# Ruling out fractional charges with products of consecutive integers: four C–H σ bonds and one lone pair of [HS···CH₃···H]⁻ with C 2.22 Å from S and 1.48 Å from H7

The reacting complex [HS···CH₃···H]⁻, with C 2.22 Å from S and 1.48 Å from H7, in a straight line. Bond lengths in Å: C–H2, C–H3, C–H4 1.08. We keep 10 electrons in 9 atom-centred combinations of RHF/cc-pVDZ orbitals, and freeze the other 18. They are 1 = sp(C→H2), 2 = s(H2), 3 = sp(C→H3), 4 = s(H3), 5 = sp(C→H4), 6 = s(H4), 7 = p(S), 8 = p(C→H7), 9 = s(H7). Only h_pp and the Coulomb integrals (pp|qq) are kept, with the mean field of the other repulsion integrals included in h.

H = Σ h_pq E_pq + ½ Σ (pq|rs) (E_pq E_rs − δ_qr E_ps), where E_pq = a†_p↑ a_q↑ + a†_p↓ a_q↓. It is defined by these rounded integrals, in units of 5 millihartree, with h_pq = h_qp and (pq|rs) = (qp|rs) = (rs|pq). Any others are zero.
h11 = −858, h22 = −601, h33 = −859, h44 = −601, h55 = −859, h66 = −601, h77 = −449, h88 = −829, h99 = −536
(11|11) = 162, (11|22) = 101, (11|33) = 127, (11|44) = 74, (11|55) = 127, (11|66) = 74, (11|77) = 48, (11|88) = 128, (11|99) = 63, (22|22) = 162, (22|33) = 74, (22|44) = 51, (22|55) = 74, (22|66) = 51, (22|77) = 41, (22|88) = 77, (22|99) = 52, (33|33) = 162, (33|44) = 101, (33|55) = 127, (33|66) = 74, (33|77) = 48, (33|88) = 128, (33|99) = 63, (44|44) = 162, (44|55) = 74, (44|66) = 51, (44|77) = 42, (44|88) = 77, (44|99) = 52, (55|55) = 162, (55|66) = 101, (55|77) = 48, (55|88) = 128, (55|99) = 63, (66|66) = 162, (66|77) = 42, (66|88) = 77, (66|99) = 52, (77|77) = 94, (77|88) = 50, (77|99) = 29, (88|88) = 134, (88|99) = 71, (99|99) = 130

Proved bounds with decimals are rounded down, and the gaps between bounds come from the printed numbers. Means, estimates and other approximate numbers below are rounded one at a time, so a list of them can miss its exact total in the last digit, and one that shows as zero may just be small. The bounds and gains that are used to compare choices come from unrounded coefficients, so a proof with rounded ones can differ from them. Choices that are combined are tuned again together, so their gains do not simply add.

With no hopping, H depends only on the occupations n_p, which are 0, 1 or 2 and add up to 10:
H = Σ h_pp n_p + ½ Σ (pp|pp) n_p (n_p − 1) + Σ_{p<q} (pp|qq) n_p n_q.
Its lowest value E belongs to the best way of assigning whole electrons to the atoms' orbitals. Finding that is hard in general, and a lower bound that is to stay tight as a real molecule's bonds are pulled apart has to solve a problem of this type. The aim is to prove which assignment is best without listing them all.

## Letting the occupations be any real numbers

Eliminate n9 with the total, and complete the square in each of the others. The weights are all positive, and the constant that is left gives E ≥ −3559.36. All the squares vanish when every orbital has the same potential, as in electronegativity equalization, which happens at
n ≈ (1.39, 0.78, 1.45, 0.75, 1.45, 0.75, 1.97, 0.04, 1.43).

## A good assignment

Rounding these so as to keep their total gives the occupations 112111201, with the energy −3532. Now try moving one electron at a time.
From 112111201, the best moves change the energy by 1 for 3 → 1, 0 for 3 → 5, −8 for 3 → 8 and 21 for 4 → 8. Take 3 → 8.
From 111111211, the best moves change the energy by 29 for 4 → 3, 9 for 8 → 1, 8 for 8 → 3 and 8 for 8 → 5. None of them lowers it, so E ≤ −3540.

## Using that they are integers

Any sum q of occupations, with signs, is an integer, so (q − k)(q − k − 1) ≥ 0 for every integer k. Products of any two of the n_p and 2 − n_p are nonnegative too. We may subtract positive multiples of these from H, so long as its quadratic part stays positive, and complete the squares again. A product can help only if it is negative where the bound is now reached. And if the proof is to be exact, the product must be zero for the best assignment.

So in each round we use the unrounded occupations to evaluate (q − k)(q − k − 1) for every short sum q, with the k that makes it lowest, and every product of two of the n_p and 2 − n_p. Each table below has up to ten of the negative ones, picked to favour those that are short, strongly negative, and zero for our assignment. Rounding their tuned multiples can make the quadratic part negative, so we try five choices of safety margin and number of decimals, and keep the first whose bound rounds up to the highest integer.

## Round 1

With sums of up to four occupations, there are 1578 products to choose from.

| product | its value there | gain, if it alone is added (computed) |
| --- | --- | --- |
| (n1 − 1)(n1 − 2) | −0.24 | 2.5 |
| (n3 − 1)(n3 − 2) | −0.25 | 3.1 |
| (n5 − 1)(n5 − 2) | −0.25 | 3.1 |
| (n9 − 1)(n9 − 2) | −0.25 | 8.7 |
| n2 (n2 − 1) | −0.17 | 2.4 |
| n4 (n4 − 1) | −0.19 | 3.1 |
| n6 (n6 − 1) | −0.19 | 3.1 |
| (n3 + n8 − 1)(n3 + n8 − 2) | −0.25 | 1.9 |
| (n4 + n6 − 1)(n4 + n6 − 2) | −0.25 | 6.3 |
| (n5 + n8 − 1)(n5 + n8 − 2) | −0.25 | 1.9 |

Each of these is zero for 111111211.

Tuning all the multiples together, and leaving out those that add little, subtract
11(n1 − 1)(n1 − 2) + 12(n3 − 1)(n3 − 2) + 12(n5 − 1)(n5 − 2) + 26(n9 − 1)(n9 − 2) + 12 n2 (n2 − 1) + 14 n4 (n4 − 1) + 14 n6 (n6 − 1)
Completing the squares exactly then gives E ≥ −3541.04.

## Round 2

With the best multiples, the squares now vanish at n ≈ (1.00, 1.00, 1.00, 1.00, 1.00, 1.00, 1.87, 1.13, 1.00).

| product | its value there | gain, if it alone is added (computed) |
| --- | --- | --- |
| (n7 − 1)(n7 − 2) | −0.11 | 1.0 |
| (n8 − 1)(n8 − 2) | −0.11 | 0.1 |
| (n7 − n8)(n7 − n8 − 1) | −0.19 | 0.3 |
| (n1 + n7 − n8 − 1)(n1 + n7 − n8 − 2) | −0.19 | 0.1 |
| (n1 + n8 − n7)(n1 + n8 − n7 − 1) | −0.19 | 0.2 |
| (n2 + n7 − n8 − 1)(n2 + n7 − n8 − 2) | −0.19 | 0.3 |
| (n2 + n8 − n7)(n2 + n8 − n7 − 1) | −0.19 | 0.2 |
| (n3 + n7 − n8 − 1)(n3 + n7 − n8 − 2) | −0.19 | 0.1 |
| (n3 + n8 − n7)(n3 + n8 − n7 − 1) | −0.19 | 0.2 |
| (n4 + n7 − n8 − 1)(n4 + n7 − n8 − 2) | −0.19 | 0.3 |

Each of these is zero for 111111211.

Tuning all the multiples together, and leaving out those that add little, subtract in all
11(n1 − 1)(n1 − 2) + 12(n3 − 1)(n3 − 2) + 12(n5 − 1)(n5 − 2) + 21(n9 − 1)(n9 − 2) + 18 n2 (n2 − 1) + 20 n4 (n4 − 1) + 20 n6 (n6 − 1) + 15(n7 − 1)(n7 − 2)
Completing the squares exactly then gives E ≥ −3540.02.

## Result

Every assignment has an integer energy, so the bound can be rounded up. That proves that E = −3540 exactly for this Hamiltonian, and that no assignment is better than 111111211. Letting the occupations be any real numbers made the first bound too low by about 97 millihartree.

# The same method for H₆⁻ as a regular octahedron with edges of 1.05 Å

H₆⁻, as a regular octahedron (1 opposite 3, 2 opposite 4) with edges of 1.05 Å. We keep all 7 electrons, in 6 atom-centred combinations of ROHF/6-31G orbitals of the quartet. They are 1 = s(H1), 2 = s(H2), 3 = s(H3), 4 = s(H4), 5 = s(H5), 6 = s(H6). Only h_pp and the Coulomb integrals (pp|qq) are kept, with the mean field of the other repulsion integrals included in h.

H = Σ h_pq E_pq + ½ Σ (pq|rs) (E_pq E_rs − δ_qr E_ps), where E_pq = a†_p↑ a_q↑ + a†_p↓ a_q↓. It is defined by these rounded integrals, in units of 5 millihartree, with h_pq = h_qp and (pq|rs) = (qp|rs) = (rs|pq). Any others are zero.
h11 = −469, h22 = −469, h33 = −469, h44 = −469, h55 = −480, h66 = −480
(11|11) = 133, (11|22) = 73, (11|33) = 55, (11|44) = 73, (11|55) = 75, (11|66) = 75, (22|22) = 133, (22|33) = 73, (22|44) = 55, (22|55) = 75, (22|66) = 75, (33|33) = 133, (33|44) = 73, (33|55) = 75, (33|66) = 75, (44|44) = 133, (44|55) = 75, (44|66) = 75, (55|55) = 150, (55|66) = 61, (66|66) = 150

With no hopping, H depends only on the occupations n_p, which are 0, 1 or 2 and add up to 7:
H = Σ h_pp n_p + ½ Σ (pp|pp) n_p (n_p − 1) + Σ_{p<q} (pp|qq) n_p n_q.
Its lowest value E belongs to the best way of assigning whole electrons to the atoms' orbitals.

## Letting the occupations be any real numbers

Eliminate n6 with the total, and complete the square in each of the others. The weights are all positive, and the constant that is left gives E ≥ −1782.77. All the squares vanish when every orbital has the same potential, as in electronegativity equalization, which happens at
n ≈ (1.24, 1.24, 1.24, 1.24, 1.01, 1.01).

## A good assignment

Rounding these so as to keep their total gives the occupations 211111, with the energy −1758. Now try moving one electron at a time.
From 211111, the best moves change the energy by 0 for 1 → 2, 0 for 1 → 3, 0 for 1 → 4 and 16 for 1 → 5. None of them lowers it, so E ≤ −1758.

## Round 1

With sums of up to four occupations, there are 302 products to choose from.

| product | its value there | gain, if it alone is added (computed) |
| --- | --- | --- |
| (n1 − 1)(n1 − 2) | −0.18 | 2.1 |
| (n2 − 1)(n2 − 2) | −0.18 | 2.1 |
| (n3 − 1)(n3 − 2) | −0.18 | 2.1 |
| (n4 − 1)(n4 − 2) | −0.18 | 2.1 |
| (n1 + n2 − 2)(n1 + n2 − 3) | −0.25 | 6.2 |
| (n1 + n3 − 2)(n1 + n3 − 3) | −0.25 | 3.9 |
| (n1 + n4 − 2)(n1 + n4 − 3) | −0.25 | 6.2 |
| (n2 + n3 − 2)(n2 + n3 − 3) | −0.25 | 6.2 |
| (n2 + n4 − 2)(n2 + n4 − 3) | −0.25 | 3.9 |
| (n3 + n4 − 2)(n3 + n4 − 3) | −0.25 | 6.2 |

Each of these is zero for 211111.

Tuning all the multiples together, and leaving out those that add little, subtract
19(n1 + n2 − 2)(n1 + n2 − 3) + 19(n1 + n4 − 2)(n1 + n4 − 3) + 19(n2 + n3 − 2)(n2 + n3 − 3) + 19(n3 + n4 − 2)(n3 + n4 − 3)
Completing the squares exactly then gives E ≥ −1764.25.

## Round 2

With the best multiples, the squares now vanish at n ≈ (1.00, 1.00, 1.00, 1.00, 1.50, 1.50).

| product | its value there | gain, if it alone is added (computed) |
| --- | --- | --- |
| (n5 − 1)(n5 − 2) | −0.25 | 0.5 |
| (n6 − 1)(n6 − 2) | −0.25 | 0.5 |
| (n1 + n5 − 2)(n1 + n5 − 3) | −0.25 | 0.4 |
| (n1 + n6 − 2)(n1 + n6 − 3) | −0.25 | 0.4 |
| (n2 + n5 − 2)(n2 + n5 − 3) | −0.25 | 0.4 |
| (n2 + n6 − 2)(n2 + n6 − 3) | −0.25 | 0.4 |
| (n3 + n5 − 2)(n3 + n5 − 3) | −0.25 | 0.4 |
| (n3 + n6 − 2)(n3 + n6 − 3) | −0.25 | 0.4 |
| (n4 + n5 − 2)(n4 + n5 − 3) | −0.25 | 0.4 |
| (n4 + n6 − 2)(n4 + n6 − 3) | −0.25 | 0.4 |

Each of these is zero for 211111.

Tuning all the multiples together, and leaving out those that add little, subtract in all
17.7(n1 + n2 − 2)(n1 + n2 − 3) + 17.9(n1 + n4 − 2)(n1 + n4 − 3) + 17.7(n2 + n3 − 2)(n2 + n3 − 3) + 17.9(n3 + n4 − 2)(n3 + n4 − 3) + 3.1(n1 + n5 − 2)(n1 + n5 − 3) + 2.6(n2 + n5 − 2)(n2 + n5 − 3) + 3.1(n3 + n5 − 2)(n3 + n5 − 3) + 3.2(n4 + n6 − 2)(n4 + n6 − 3)
Completing the squares exactly then gives E ≥ −1762.81.

## Round 3

With the best multiples the quadratic part becomes flat in some directions, so the bound is now reached on a whole line or plane, and what matters is a product's mean over a distribution there. The distribution that the products so far can't rule out has means and variances of about
(1.35, 1.39, 1.35, 1.33, 0.76, 0.82) and (0.10, 0.10, 0.10, 0.12, 0.00, 0.00).

| product | its mean there | gain, if it alone is added (computed) |
| --- | --- | --- |
| (n1 − 1)(n1 − 2) | −0.13 | 0.8 |
| (n2 − 1)(n2 − 2) | −0.14 | 0.8 |
| (n3 − 1)(n3 − 2) | −0.13 | 0.8 |
| (n4 − 1)(n4 − 2) | −0.10 | 0.4 |
| n5 (n5 − 1) | −0.18 | 0.7 |
| n6 (n6 − 1) | −0.15 | 0.3 |
| (n1 + n3 − 2)(n1 + n3 − 3) | −0.21 | 0.3 |
| (n2 + n4 − 2)(n2 + n4 − 3) | −0.20 | 0.3 |
| (n5 + n6 − 1)(n5 + n6 − 2) | −0.24 | 0.2 |
| (n1 + n3 + n6 − 3)(n1 + n3 + n6 − 4) | −0.25 | 3.8 |

Each of these is zero for 211111.

Tuning all the multiples together, and leaving out those that add little, subtract in all
14.4(n1 + n2 − 2)(n1 + n2 − 3) + 17.1(n1 + n4 − 2)(n1 + n4 − 3) + 15.7(n2 + n3 − 2)(n2 + n3 − 3) + 18.5(n3 + n4 − 2)(n3 + n4 − 3) + 3.2(n1 + n5 − 2)(n1 + n5 − 3) + 5.8(n3 + n5 − 2)(n3 + n5 − 3) + 5.8(n4 + n6 − 2)(n4 + n6 − 3) + 2.6(n1 − 1)(n1 − 2) + 5.5(n2 − 1)(n2 − 2) + 3.7(n1 + n3 − 2)(n1 + n3 − 3) + 2.2(n2 + n4 − 2)(n2 + n4 − 3) + 9(n1 + n3 + n6 − 3)(n1 + n3 + n6 − 4)
Completing the squares exactly then gives E ≥ −1758.36.

## Result

Every assignment has an integer energy, so the bound can be rounded up. That proves that E = −1758 exactly for this Hamiltonian, and that no assignment is better than 211111. Letting the occupations be any real numbers made the first bound too low by about 124 millihartree.

# The same method for H₆⁻ as a regular octahedron with edges of 1.25 Å

H₆⁻, as a regular octahedron (1 opposite 3, 2 opposite 4) with edges of 1.25 Å. We keep all 7 electrons, in 6 atom-centred combinations of ROHF/6-31G orbitals of the quartet. They are 1 = s(H1), 2 = s(H2), 3 = s(H3), 4 = s(H4), 5 = s(H5), 6 = s(H6). Only h_pp and the Coulomb integrals (pp|qq) are kept, with the mean field of the other repulsion integrals included in h.

H = Σ h_pq E_pq + ½ Σ (pq|rs) (E_pq E_rs − δ_qr E_ps), where E_pq = a†_p↑ a_q↑ + a†_p↓ a_q↓. It is defined by these rounded integrals, in units of 5 millihartree, with h_pq = h_qp and (pq|rs) = (qp|rs) = (rs|pq). Any others are zero.
h11 = −434, h22 = −434, h33 = −434, h44 = −434, h55 = −441, h66 = −441
(11|11) = 132, (11|22) = 67, (11|33) = 49, (11|44) = 67, (11|55) = 68, (11|66) = 68, (22|22) = 132, (22|33) = 67, (22|44) = 49, (22|55) = 68, (22|66) = 68, (33|33) = 132, (33|44) = 67, (33|55) = 68, (33|66) = 68, (44|44) = 132, (44|55) = 68, (44|66) = 68, (55|55) = 141, (55|66) = 54, (66|66) = 141

With no hopping, H depends only on the occupations n_p, which are 0, 1 or 2 and add up to 7:
H = Σ h_pp n_p + ½ Σ (pp|pp) n_p (n_p − 1) + Σ_{p<q} (pp|qq) n_p n_q.
Its lowest value E belongs to the best way of assigning whole electrons to the atoms' orbitals.

## Letting the occupations be any real numbers

Eliminate n6 with the total, and complete the square in each of the others. The weights are all positive, and the constant that is left gives E ≥ −1664.12. All the squares vanish when every orbital has the same potential, as in electronegativity equalization, which happens at
n ≈ (1.21, 1.21, 1.21, 1.21, 1.08, 1.08).

## A good assignment

Rounding these so as to keep their total gives the occupations 211111, with the energy −1637. Now try moving one electron at a time.
From 211111, the best moves change the energy by 0 for 1 → 2, 0 for 1 → 3, 0 for 1 → 4 and 9 for 1 → 5. None of them lowers it, so E ≤ −1637.

## Round 1

With sums of up to four occupations, there are 302 products to choose from.

| product | its value there | gain, if it alone is added (computed) |
| --- | --- | --- |
| (n1 − 1)(n1 − 2) | −0.17 | 1.7 |
| (n2 − 1)(n2 − 2) | −0.17 | 1.7 |
| (n3 − 1)(n3 − 2) | −0.17 | 1.7 |
| (n4 − 1)(n4 − 2) | −0.17 | 1.7 |
| (n1 + n2 − 2)(n1 + n2 − 3) | −0.24 | 4.9 |
| (n1 + n3 − 2)(n1 + n3 − 3) | −0.24 | 3.2 |
| (n1 + n4 − 2)(n1 + n4 − 3) | −0.24 | 4.9 |
| (n2 + n3 − 2)(n2 + n3 − 3) | −0.24 | 4.9 |
| (n2 + n4 − 2)(n2 + n4 − 3) | −0.24 | 3.2 |
| (n3 + n4 − 2)(n3 + n4 − 3) | −0.24 | 4.9 |

Each of these is zero for 211111.

Tuning all the multiples together, and leaving out those that add little, subtract
17(n1 + n2 − 2)(n1 + n2 − 3) + 17(n1 + n4 − 2)(n1 + n4 − 3) + 17(n2 + n3 − 2)(n2 + n3 − 3) + 17(n3 + n4 − 2)(n3 + n4 − 3)
Completing the squares exactly then gives E ≥ −1649.75.

## Round 2

With the best multiples, the squares now vanish at n ≈ (1.00, 1.00, 1.00, 1.00, 1.50, 1.50).

| product | its value there | gain, if it alone is added (computed) |
| --- | --- | --- |
| (n5 − 1)(n5 − 2) | −0.25 | 2.7 |
| (n6 − 1)(n6 − 2) | −0.25 | 2.7 |
| (n1 + n5 − 2)(n1 + n5 − 3) | −0.25 | 2.3 |
| (n1 + n6 − 2)(n1 + n6 − 3) | −0.25 | 2.3 |
| (n2 + n5 − 2)(n2 + n5 − 3) | −0.25 | 2.3 |
| (n2 + n6 − 2)(n2 + n6 − 3) | −0.25 | 2.3 |
| (n3 + n5 − 2)(n3 + n5 − 3) | −0.25 | 2.3 |
| (n3 + n6 − 2)(n3 + n6 − 3) | −0.25 | 2.3 |
| (n4 + n5 − 2)(n4 + n5 − 3) | −0.25 | 2.3 |
| (n4 + n6 − 2)(n4 + n6 − 3) | −0.25 | 2.3 |

Each of these is zero for 211111.

Tuning all the multiples together, and leaving out those that add little, subtract in all
9.8(n1 + n2 − 2)(n1 + n2 − 3) + 9.8(n1 + n4 − 2)(n1 + n4 − 3) + 9.8(n2 + n3 − 2)(n2 + n3 − 3) + 9.8(n3 + n4 − 2)(n3 + n4 − 3) + 10.8(n1 + n5 − 2)(n1 + n5 − 3) + 10.9(n1 + n6 − 2)(n1 + n6 − 3) + 10.8(n2 + n5 − 2)(n2 + n5 − 3) + 10.9(n2 + n6 − 2)(n2 + n6 − 3) + 10.8(n3 + n5 − 2)(n3 + n5 − 3) + 10.9(n3 + n6 − 2)(n3 + n6 − 3) + 10.8(n4 + n5 − 2)(n4 + n5 − 3) + 10.9(n4 + n6 − 2)(n4 + n6 − 3)
Completing the squares exactly then gives E ≥ −1638.74.

## Round 3

With the best multiples the quadratic part becomes flat in some directions, so the bound is now reached on a whole line or plane, and what matters is a product's mean over a distribution there. The distribution that the products so far can't rule out has means and variances of about
(1.37, 1.37, 1.37, 1.37, 0.76, 0.76) and (0.10, 0.10, 0.10, 0.10, 0.02, 0.02).

| product | its mean there | gain, if it alone is added (computed) |
| --- | --- | --- |
| (n1 − 1)(n1 − 2) | −0.14 | 0.7 |
| (n2 − 1)(n2 − 2) | −0.14 | 0.7 |
| (n3 − 1)(n3 − 2) | −0.14 | 0.7 |
| (n4 − 1)(n4 − 2) | −0.14 | 0.7 |
| n5 (n5 − 1) | −0.17 | 0.4 |
| n6 (n6 − 1) | −0.17 | 0.4 |
| (n1 + n3 − 2)(n1 + n3 − 3) | −0.19 | 0.1 |
| (n2 + n4 − 2)(n2 + n4 − 3) | −0.19 | 0.1 |
| (n5 + n6 − 1)(n5 + n6 − 2) | −0.25 | 1.1 |
| (n1 + n3 + n5 − 3)(n1 + n3 + n5 − 4) | −0.23 | 1.5 |

Each of these is zero for 211111.

Tuning all the multiples together, and leaving out those that add little, subtract in all
9(n1 + n2 − 2)(n1 + n2 − 3) + 4(n1 + n4 − 2)(n1 + n4 − 3) + 14(n2 + n3 − 2)(n2 + n3 − 3) + 9(n3 + n4 − 2)(n3 + n4 − 3) + 6(n1 + n5 − 2)(n1 + n5 − 3) + 6(n1 + n6 − 2)(n1 + n6 − 3) + 11(n2 + n5 − 2)(n2 + n5 − 3) + 11(n2 + n6 − 2)(n2 + n6 − 3) + 11(n3 + n5 − 2)(n3 + n5 − 3) + 11(n3 + n6 − 2)(n3 + n6 − 3) + 6(n4 + n5 − 2)(n4 + n5 − 3) + 6(n4 + n6 − 2)(n4 + n6 − 3) + 11(n1 − 1)(n1 − 2) + 11(n4 − 1)(n4 − 2)
Completing the squares exactly then gives E ≥ −1637.84.

## Result

Every assignment has an integer energy, so the bound can be rounded up. That proves that E = −1637 exactly for this Hamiltonian, and that no assignment is better than 211111. Letting the occupations be any real numbers made the first bound too low by about 136 millihartree.

# The same method for H₆⁻ as a regular octahedron with edges of 2.35 Å

H₆⁻, as a regular octahedron (1 opposite 3, 2 opposite 4) with edges of 2.35 Å. We keep all 7 electrons, in 6 atom-centred combinations of ROHF/6-31G orbitals of the quartet. They are 1 = s(H1), 2 = s(H2), 3 = s(H3), 4 = s(H4), 5 = s(H5), 6 = s(H6). Only h_pp and the Coulomb integrals (pp|qq) are kept, with the mean field of the other repulsion integrals included in h.

H = Σ h_pq E_pq + ½ Σ (pq|rs) (E_pq E_rs − δ_qr E_ps), where E_pq = a†_p↑ a_q↑ + a†_p↓ a_q↓. It is defined by these rounded integrals, in units of 5 millihartree, with h_pq = h_qp and (pq|rs) = (qp|rs) = (rs|pq). Any others are zero.
h11 = −308, h22 = −308, h33 = −308, h44 = −308, h55 = −311, h66 = −311
(11|11) = 123, (11|22) = 44, (11|33) = 31, (11|44) = 44, (11|55) = 45, (11|66) = 45, (22|22) = 123, (22|33) = 44, (22|44) = 31, (22|55) = 45, (22|66) = 45, (33|33) = 123, (33|44) = 44, (33|55) = 45, (33|66) = 45, (44|44) = 123, (44|55) = 45, (44|66) = 45, (55|55) = 121, (55|66) = 33, (66|66) = 121

With no hopping, H depends only on the occupations n_p, which are 0, 1 or 2 and add up to 7:
H = Σ h_pp n_p + ½ Σ (pp|pp) n_p (n_p − 1) + Σ_{p<q} (pp|qq) n_p n_q.
Its lowest value E belongs to the best way of assigning whole electrons to the atoms' orbitals.

## Letting the occupations be any real numbers

Eliminate n6 with the total, and complete the square in each of the others. The weights are all positive, and the constant that is left gives E ≥ −1232.78. All the squares vanish when every orbital has the same potential, as in electronegativity equalization, which happens at
n ≈ (1.17, 1.17, 1.17, 1.17, 1.16, 1.16).

## A good assignment

Rounding these so as to keep their total gives the occupations 211111, with the energy −1199. Now try moving one electron at a time.
From 211111, the best moves change the energy by 0 for 1 → 2, 0 for 1 → 3, −1 for 1 → 5 and −1 for 1 → 6. Take 1 → 5.
From 111121, the best moves change the energy by 1 for 5 → 1, 1 for 5 → 2, 1 for 5 → 3 and 0 for 5 → 6. None of them lowers it, so E ≤ −1200.

## Round 1

With sums of up to four occupations, there are 302 products to choose from.

| product | its value there | gain, if it alone is added (computed) |
| --- | --- | --- |
| (n1 − 1)(n1 − 2) | −0.14 | 1.3 |
| (n2 − 1)(n2 − 2) | −0.14 | 1.3 |
| (n3 − 1)(n3 − 2) | −0.14 | 1.3 |
| (n4 − 1)(n4 − 2) | −0.14 | 1.3 |
| (n5 − 1)(n5 − 2) | −0.14 | 1.2 |
| (n6 − 1)(n6 − 2) | −0.14 | 1.2 |
| (n1 + n2 − 2)(n1 + n2 − 3) | −0.22 | 3.5 |
| (n1 + n3 − 2)(n1 + n3 − 3) | −0.22 | 2.8 |
| (n1 + n4 − 2)(n1 + n4 − 3) | −0.22 | 3.5 |
| (n2 + n3 − 2)(n2 + n3 − 3) | −0.22 | 3.5 |

Each of these is zero for 111121.

Tuning all the multiples together, and leaving out those that add little, subtract
32(n1 − 1)(n1 − 2) + 32(n2 − 1)(n2 − 2) + 32(n3 − 1)(n3 − 2) + 32(n4 − 1)(n4 − 2) + 31(n5 − 1)(n5 − 2) + 31(n6 − 1)(n6 − 2)
Completing the squares exactly then gives E ≥ −1206.50.

## Round 2

With the best multiples the quadratic part becomes flat in some directions, so the bound is now reached on a whole line or plane, and what matters is a product's mean over a distribution there. The distribution that the products so far can't rule out has means and variances of about
(1.06, 1.06, 1.06, 1.06, 1.37, 1.38) and (0.06, 0.06, 0.06, 0.06, 0.23, 0.23).

| product | its mean there | gain, if it alone is added (computed) |
| --- | --- | --- |
| (n1 + n5 − 2)(n1 + n5 − 3) | −0.19 | 0.2 |
| (n1 + n6 − 2)(n1 + n6 − 3) | −0.19 | 0.2 |
| (n2 + n5 − 2)(n2 + n5 − 3) | −0.19 | 0.2 |
| (n2 + n6 − 2)(n2 + n6 − 3) | −0.19 | 0.2 |
| (n3 + n5 − 2)(n3 + n5 − 3) | −0.19 | 0.2 |
| (n3 + n6 − 2)(n3 + n6 − 3) | −0.19 | 0.2 |
| (n4 + n5 − 2)(n4 + n5 − 3) | −0.19 | 0.2 |
| (n4 + n6 − 2)(n4 + n6 − 3) | −0.19 | 0.2 |
| (n1 + n2 + n5 − 3)(n1 + n2 + n5 − 4) | −0.25 | 2.2 |
| (n1 + n2 + n6 − 3)(n1 + n2 + n6 − 4) | −0.25 | 2.2 |

Each of these is zero for 111121.

Tuning all the multiples together, and leaving out those that add little, subtract in all
32.7(n1 − 1)(n1 − 2) + 27(n2 − 1)(n2 − 2) + 27(n3 − 1)(n3 − 2) + 32.7(n4 − 1)(n4 − 2) + 31.7(n5 − 1)(n5 − 2) + 26(n6 − 1)(n6 − 2) + 5.7(n2 + n6 − 2)(n2 + n6 − 3) + 5.7(n3 + n6 − 2)(n3 + n6 − 3) + 6.5(n1 + n2 + n5 − 3)(n1 + n2 + n5 − 4) + 6.5(n1 + n2 + n6 − 3)(n1 + n2 + n6 − 4)
Completing the squares exactly then gives E ≥ −1202.53.

## Round 3

With the best multiples the quadratic part becomes flat in some directions, so the bound is now reached on a whole line or plane, and what matters is a product's mean over a distribution there. The distribution that the products so far can't rule out has means and variances of about
(1.25, 1.25, 1.25, 1.25, 1.00, 1.00) and (0.19, 0.19, 0.19, 0.19, 0.00, 0.00).

| product | its mean there | gain, if it alone is added (computed) |
| --- | --- | --- |
| (n1 + n4 − 2)(n1 + n4 − 3) | −0.25 | 0.1 |
| (n2 + n3 − 2)(n2 + n3 − 3) | −0.25 | 1.0 |
| (n1 + n4 + n5 − 3)(n1 + n4 + n5 − 4) | −0.25 | 1.0 |
| (n1 + n4 + n6 − 3)(n1 + n4 + n6 − 4) | −0.25 | 1.3 |
| (n1 + n4 − n6 − 1)(n1 + n4 − n6 − 2) | −0.25 | 0.0 |
| (n2 + n3 + n5 − 3)(n2 + n3 + n5 − 4) | −0.25 | 1.3 |
| (n2 + n3 + n6 − 3)(n2 + n3 + n6 − 4) | −0.25 | 1.0 |
| (n2 + n3 − n6 − 1)(n2 + n3 − n6 − 2) | −0.25 | 0.0 |
| (n1 + n4 + n5 + n6 − 4)(n1 + n4 + n5 + n6 − 5) | −0.25 | 1.0 |
| (n2 + n3 + n5 + n6 − 4)(n2 + n3 + n5 + n6 − 5) | −0.25 | 0.1 |

Each of these is zero for 111121.

Tuning all the multiples together, and leaving out those that add little, subtract in all
31.7(n1 − 1)(n1 − 2) + 23.9(n2 − 1)(n2 − 2) + 23.9(n3 − 1)(n3 − 2) + 31.7(n4 − 1)(n4 − 2) + 30.3(n5 − 1)(n5 − 2) + 23.5(n6 − 1)(n6 − 2) + 6.4(n2 + n6 − 2)(n2 + n6 − 3) + 6.4(n3 + n6 − 2)(n3 + n6 − 3) + 7.3(n1 + n2 + n5 − 3)(n1 + n2 + n5 − 4) + 7.3(n1 + n2 + n6 − 3)(n1 + n2 + n6 − 4) + 6.6(n2 + n3 + n5 − 3)(n2 + n3 + n5 − 4) + 8(n1 + n4 + n5 + n6 − 4)(n1 + n4 + n5 + n6 − 5)
Completing the squares exactly then gives E ≥ −1200.12.

## Result

Every assignment has an integer energy, so the bound can be rounded up. That proves that E = −1200 exactly for this Hamiltonian, and that no assignment is better than 111121. Letting the occupations be any real numbers made the first bound too low by about 164 millihartree.

# The same method for H₆²⁺ as a straight chain with spacing 0.75 Å

H₆²⁺, as a straight chain with spacing 0.75 Å. We keep all 4 electrons, in 6 atom-centred combinations of ROHF/6-31G orbitals of the triplet. They are 1 = s(H1), 2 = s(H2), 3 = s(H3), 4 = s(H4), 5 = s(H5), 6 = s(H6). Only h_pp and the Coulomb integrals (pp|qq) are kept, with the mean field of the other repulsion integrals included in h.

H = Σ h_pq E_pq + ½ Σ (pq|rs) (E_pq E_rs − δ_qr E_ps), where E_pq = a†_p↑ a_q↑ + a†_p↓ a_q↓. It is defined by these rounded integrals, in millihartree, with h_pq = h_qp and (pq|rs) = (qp|rs) = (rs|pq). Any others are zero.
h11 = −1689, h22 = −2094, h33 = −2179, h44 = −2179, h55 = −2094, h66 = −1689
(11|11) = 875, (11|22) = 548, (11|33) = 320, (11|44) = 221, (11|55) = 167, (11|66) = 132, (22|22) = 1028, (22|33) = 594, (22|44) = 340, (22|55) = 228, (22|66) = 167, (33|33) = 1039, (33|44) = 606, (33|55) = 340, (33|66) = 221, (44|44) = 1039, (44|55) = 594, (44|66) = 320, (55|55) = 1028, (55|66) = 548, (66|66) = 875

With no hopping, H depends only on the occupations n_p, which are 0, 1 or 2 and add up to 4:
H = Σ h_pp n_p + ½ Σ (pp|pp) n_p (n_p − 1) + Σ_{p<q} (pp|qq) n_p n_q.
Its lowest value E belongs to the best way of assigning whole electrons to the atoms' orbitals.

## Letting the occupations be any real numbers

Eliminate n6 with the total, and complete the square in each of the others. The weights are all positive, and the constant that is left gives E ≥ −6232.5. All the squares vanish when every orbital has the same potential, as in electronegativity equalization, which happens at
n ≈ (0.61, 0.77, 0.62, 0.62, 0.77, 0.61).

## A good assignment

Rounding these so as to keep their total gives the occupations 011110, with the energy −5844. Now try moving one electron at a time.
From 011110, the best moves change the energy by −49 for 2 → 1, −114 for 3 → 1, −114 for 4 → 6 and −49 for 5 → 6. Take 3 → 1.
From 110110, the best moves change the energy by 99 for 1 → 6, 65 for 2 → 3, 99 for 4 → 3 and 35 for 5 → 6. None of them lowers it, so E ≤ −5958.

## Round 1

With sums of up to four occupations, there are 302 products to choose from.

| product | its value there | gain, if it alone is added (computed) |
| --- | --- | --- |
| n1 (n1 − 1) | −0.24 | 50 |
| n2 (n2 − 1) | −0.18 | 14 |
| n3 (n3 − 1) | −0.23 | 37 |
| n4 (n4 − 1) | −0.23 | 37 |
| n5 (n5 − 1) | −0.18 | 14 |
| n6 (n6 − 1) | −0.24 | 50 |
| (n2 + n3 − 1)(n2 + n3 − 2) | −0.24 | 37 |
| (n2 + n4 − 1)(n2 + n4 − 2) | −0.24 | 19 |
| (n2 + n5 − 1)(n2 + n5 − 2) | −0.25 | 29 |
| (n3 + n5 − 1)(n3 + n5 − 2) | −0.24 | 19 |

Each of these is zero for 110110.

Tuning all the multiples together, and leaving out those that add little, subtract
197 n1 (n1 − 1) + 111 n2 (n2 − 1) + 151 n3 (n3 − 1) + 99 n4 (n4 − 1) + 106 n5 (n5 − 1) + 226 n6 (n6 − 1) + 87(n2 + n3 − 1)(n2 + n3 − 2)
Completing the squares exactly then gives E ≥ −6015.4.

## Round 2

With the best multiples the quadratic part becomes flat in some directions, so the bound is now reached on a whole line or plane, and what matters is a product's mean over a distribution there. The distribution that the products so far can't rule out has means and variances of about
(0.81, 0.67, 0.33, 0.81, 0.69, 0.69) and (0.15, 0.22, 0.22, 0.15, 0.21, 0.21).

| product | its mean there | gain, if it alone is added (computed) |
| --- | --- | --- |
| (n1 + n2 − 1)(n1 + n2 − 2) | −0.24 | 33 |
| (n1 + n4 − 1)(n1 + n4 − 2) | −0.23 | 2 |
| (n1 + n6 − 1)(n1 + n6 − 2) | −0.24 | 4 |
| (n1 − n3)(n1 − n3 − 1) | −0.24 | 1 |
| (n2 + n5 − 1)(n2 + n5 − 2) | −0.23 | 3 |
| (n3 − n5 + 1)(n3 − n5) | −0.23 | 5 |
| (n4 + n5 − 1)(n4 + n5 − 2) | −0.24 | 15 |
| (n5 + n6 − 1)(n5 + n6 − 2) | −0.23 | 36 |
| (n1 + n2 + n3 + n6 − 2)(n1 + n2 + n3 + n6 − 3) | −0.24 | 15 |
| (n2 + n3 + n4 + n5 − 2)(n2 + n3 + n4 + n5 − 3) | −0.24 | 4 |

Each of these is zero for 110110.

Tuning all the multiples together, and leaving out those that add little, subtract in all
160 n1 (n1 − 1) + 119 n2 (n2 − 1) + 70 n3 (n3 − 1) + 92 n4 (n4 − 1) + 119 n5 (n5 − 1) + 185 n6 (n6 − 1) + 96(n2 + n3 − 1)(n2 + n3 − 2) + 157(n1 + n2 − 1)(n1 + n2 − 2) + 141(n5 + n6 − 1)(n5 + n6 − 2) + 74(n1 + n2 + n3 + n6 − 2)(n1 + n2 + n3 + n6 − 3)
Completing the squares exactly then gives E ≥ −5960.8.

## Round 3

With the best multiples the quadratic part becomes flat in some directions, so the bound is now reached on a whole line or plane, and what matters is a product's mean over a distribution there. The distribution that the products so far can't rule out has means and variances of about
(0.44, 1.00, 0.56, 0.56, 1.00, 0.44) and (0.25, 0.00, 0.25, 0.25, 0.00, 0.25).

| product | its mean there | gain, if it alone is added (computed) |
| --- | --- | --- |
| (n1 + n6)(n1 + n6 − 1) | −0.10 | 1 |
| (n1 − n4 + 1)(n1 − n4) | −0.10 | 1 |
| (n3 + n4 − 1)(n3 + n4 − 2) | −0.10 | 2 |
| (n3 − n6)(n3 − n6 − 1) | −0.10 | 1 |
| (n1 + n2 + n6 − 1)(n1 + n2 + n6 − 2) | −0.10 | 1 |
| (n1 + n2 − n4)(n1 + n2 − n4 − 1) | −0.10 | 1 |
| (n1 + n5 + n6 − 1)(n1 + n5 + n6 − 2) | −0.10 | 1 |
| (n2 + n3 + n4 − 2)(n2 + n3 + n4 − 3) | −0.10 | 1 |
| (n3 + n4 + n5 − 2)(n3 + n4 + n5 − 3) | −0.10 | 1 |
| (n1 + n6 − n3 − n4 + 1)(n1 + n6 − n3 − n4) | −0.18 | 2 |

Each of these is zero for 110110.

Tuning all the multiples together, and leaving out those that add little, subtract in all
138 n1 (n1 − 1) + 109 n2 (n2 − 1) + 114 n3 (n3 − 1) + 43 n4 (n4 − 1) + 109 n5 (n5 − 1) + 203 n6 (n6 − 1) + 121(n2 + n3 − 1)(n2 + n3 − 2) + 113(n1 + n2 − 1)(n1 + n2 − 2) + 190(n5 + n6 − 1)(n5 + n6 − 2) + 55(n1 + n2 + n3 + n6 − 2)(n1 + n2 + n3 + n6 − 3) + 31(n3 + n4 − 1)(n3 + n4 − 2)
Completing the squares exactly then gives E ≥ −5958.5.

## Result

Every assignment has an integer energy, so the bound can be rounded up. That proves that E = −5958 exactly for this Hamiltonian, and that no assignment is better than 110110. Letting the occupations be any real numbers made the first bound too low by about 275 millihartree.